Moment hierarchy for the spin-1/2 Heisenberg model on the octahedral lattice

Spins 1/2 sit on the infinite octahedral lattice (corner-sharing octahedra, as the anions of a cubic perovskite). Its 3D cell has three sites (A1 to A3), and A2(−1,0,0) is A2 shifted by (−1,0,0) cells. Each cell's twelve bonds are equivalent, with J = 1: A1–A2, A1–A2(−1,0,0), A1–A2(0,0,1), A1–A2(−1,0,1), A1–A3, A1–A3(−1,0,0), A1–A3(0,1,0), A1–A3(−1,1,0), A2–A3, A2–A3(0,1,0), A2–A3(0,0,−1), A2–A3(0,1,−1).
H = Σ J Sᵢ·Sⱼ counts each bond once, with ħ = 1. Bound the ground-state energy per site, e.

Bounds and proved ranges are rounded outwards (lower ends down, upper ends up), and a tiny safety margin can shift even round values. Gaps and percentages come from the printed numbers.

Let c be the mean of ⟨S·S⟩ over the bonds. Then e = 4c. Squares give a first bound. Their four-spin terms cancel by S×S = iS, and an unbonded pair is given its extreme S·S.
Let S be A1's spin, and L the sum over A2, A2(−1,0,0), A2(0,0,1), A2(−1,0,1), A3, A3(−1,0,0), A3(0,1,0), A3(−1,1,0). For U = −4S − 0.5 L + iS×L and V = 2 + S·L,
  0 ≤ U†·U + V² = 16 + 14S·L + L².
On average S·L = 8c and L² ≤ 16 + 16c, so 128c ≥ −32.
Multiplying by 0.03125 gives e ≥ −1.0000.

Any state bounds e from above. These repeat a unit along the given cell vectors, perhaps with commuting or disjoint gates on top, so that interval arithmetic can evaluate them on the infinite lattice.
optimized unit | repeated by | e ≤
three unentangled spins | (1,0,0) (0,1,0) (0,0,1) | −0.5 + 10⁻⁶
three spins with 12 commuting gates exp(−iθSᶻSᶻ), one a bond, in local axes | (1,0,0) (0,1,0) (0,0,1) | −0.6284
one 12-site cluster | (1,0,1) (1,0,−1) (0,2,0) | −0.5861
one 12-site cluster joined by three 4-site gates | (1,0,1) (1,0,−1) (0,2,0) | −0.6249

The matrix ⟨P†Q⟩ over any list of operators is positive semidefinite in every state. A ground state averaged over symmetries keeps its energy, so entries can be equated under translations and 48 point operations, and many vanish or coincide by spin symmetries and time reversal. Optimizing over the remaining entries, or moments, is a semidefinite program, whose dual certificate is verified in interval arithmetic. The list is centred on A1, with 1 included, and reach is the sum of an operator's sites' distances from the centre, in bonds. For example, with A1, A2, A3 as sites 0 to 2, the matrix's real part, summed over components, includes
P \ Q | S₀ | S₁ | S₂ | iS₀×S₁ | iS₀×S₂
S₀ | 3/4 | c | c | −c | −c
S₁ | c | 3/4 | c | c | 0
S₂ | c | c | 3/4 | 0 | c
iS₀×S₁ | −c | c | 0 | 3/8 − (1/2)c | (1/2)c
iS₀×S₂ | −c | 0 | c | (1/2)c | 3/8 − (1/2)c

rung | operators added (how many) | moments | e ≥ | relative gap to −0.6284 | seconds
1 | Sᵢ to reach 1 (9) | 5 | −1.5001 | 139% | <0.1
2 | Sᵢ to reach 2 (39) | 21 | −1.5001 | 139% | <0.1
3 | Sᵢ·Sⱼ on bonds to reach 4 (96) | 117 | −1.0001 | 59% | 0.1
4 | Sᵢ×Sⱼ on bonds to reach 4 (96) | 306 | −0.8003 | 27% | 0.4
5 | rank-2 SᵢSⱼ on bonds to reach 4 (96) | 306 | −0.8003 | 27% | 0.5
6 | products of spins two steps apart to reach 2 (150) | 803 | −0.7716 | 23% | 1
7 | three-spin products to reach 2 (112) | 803 | −0.7595 | 21% | 2
8 | Sᵢ to reach 3 (107); Sᵢ·Sⱼ on bonds to reach 6 (320); rank-2 SᵢSⱼ on bonds to reach 6 (320); three-spin products to reach 3 (304) | 3240 | −0.7443 | 18% | 47
Rank 2 is the symmetric traceless part of the tensor product, and pairs two steps apart get all three products. Three-spin products live on connected triples, as Sᵢ(Sⱼ·Sₖ) and Sᵢ·(Sⱼ×Sₖ). The levels of an eight-arm star require 8c ≥ −2.5, but rungs 1 and 2 have −3.000 and −3.000. Rung 3 has −2.000. Here and below, a list inherits the bound of any list that it contains, where that is higher than its own solve gave.

Starting from rung 7's −0.7595, each group of operators is either dropped or extended by one shell, and the extensions' gains were used to choose rung 8:
operators | e ≥ if dropped | next reach (how many) | moments | e ≥ if extended
Sᵢ | −0.7796 | 3 (107) | 1043 | −0.7552
Sᵢ·Sⱼ on bonds | −0.7603 | 5 (216) | 1119 | −0.7589
Sᵢ×Sⱼ on bonds | −0.7790 | 5 (216) | 1431 | −0.7504
rank-2 SᵢSⱼ on bonds | −0.7595 | 5 (216) | 1747 | −0.7595
products of spins two steps apart | −0.7772 | 3 (390) | 1655 | −0.7567
three-spin products | −0.7716 | 3 (304) | 1092 | −0.7475
Dropping Sᵢ costs most, 0.0201 or 15% of that rung's gap. Of the extensions that were run, that of three-spin products gains most, 0.012 or 9.2% of that rung's gap. Adding Sᵢ·Sⱼ on bonds gained 0.5 at first, but only 0.0008 of that is lost by dropping them now.

Rung 8 raises the −1.0000 worked out above to −0.7443, with a separate certificate that isn't printed. So −0.7443 ≤ e ≤ −0.6284, which is 0.1284 to 0.2443 below the unentangled state's −0.5. Diagonalizing 18 sites with periods (1,1,−1) (1,0,2) (1,−1,−1) gives an uncertified −0.7163. Minimizing and maximizing a mean under rung 7 and e ≤ −0.6284 bounds it too.
symmetry-averaged mean | rung 8, uncertified | proved range
S·S on A1–A1(1,0,0) (2 steps) | 0.224 | ≥ 0.014
S·S on A1–A1(0,1,0) (2 steps) | 0.077 | ≥ −0.123
S·S on A1–A1(0,1,1) (3 steps) | −0.098 | ≥ −0.467
S·S on A1–A2(1,0,0) (3 steps) | −0.121 | −0.225 to 0.094
S·S on A1–A1(2,0,0) (4 steps) | 0.247 | ≥ −0.549

At other values of the spin S, rung 7 and a state with commuting gates, its repeating unit and angles chosen afresh for each row, give these bounds, beside the rung's uncertified means, all divided by S²:
S | e/S² ≥ | e/S² ≤ | relative gap | c | S·S on A1–A1(1,0,0)
1 | −2.5156 | −2.2577 | 11% | −0.63 | 0.95
3/2 | −2.3384 | −2.1718 | 7.7% | −0.58 | 0.97
2 | −2.2507 | −2.1288 | 5.7% | −0.56 | 0.98
5/2 | −2.1987 | −2.1030 | 4.6% | −0.55 | 0.98
3 | −2.1644 | −2.0858 | 3.8% | −0.54 | 0.98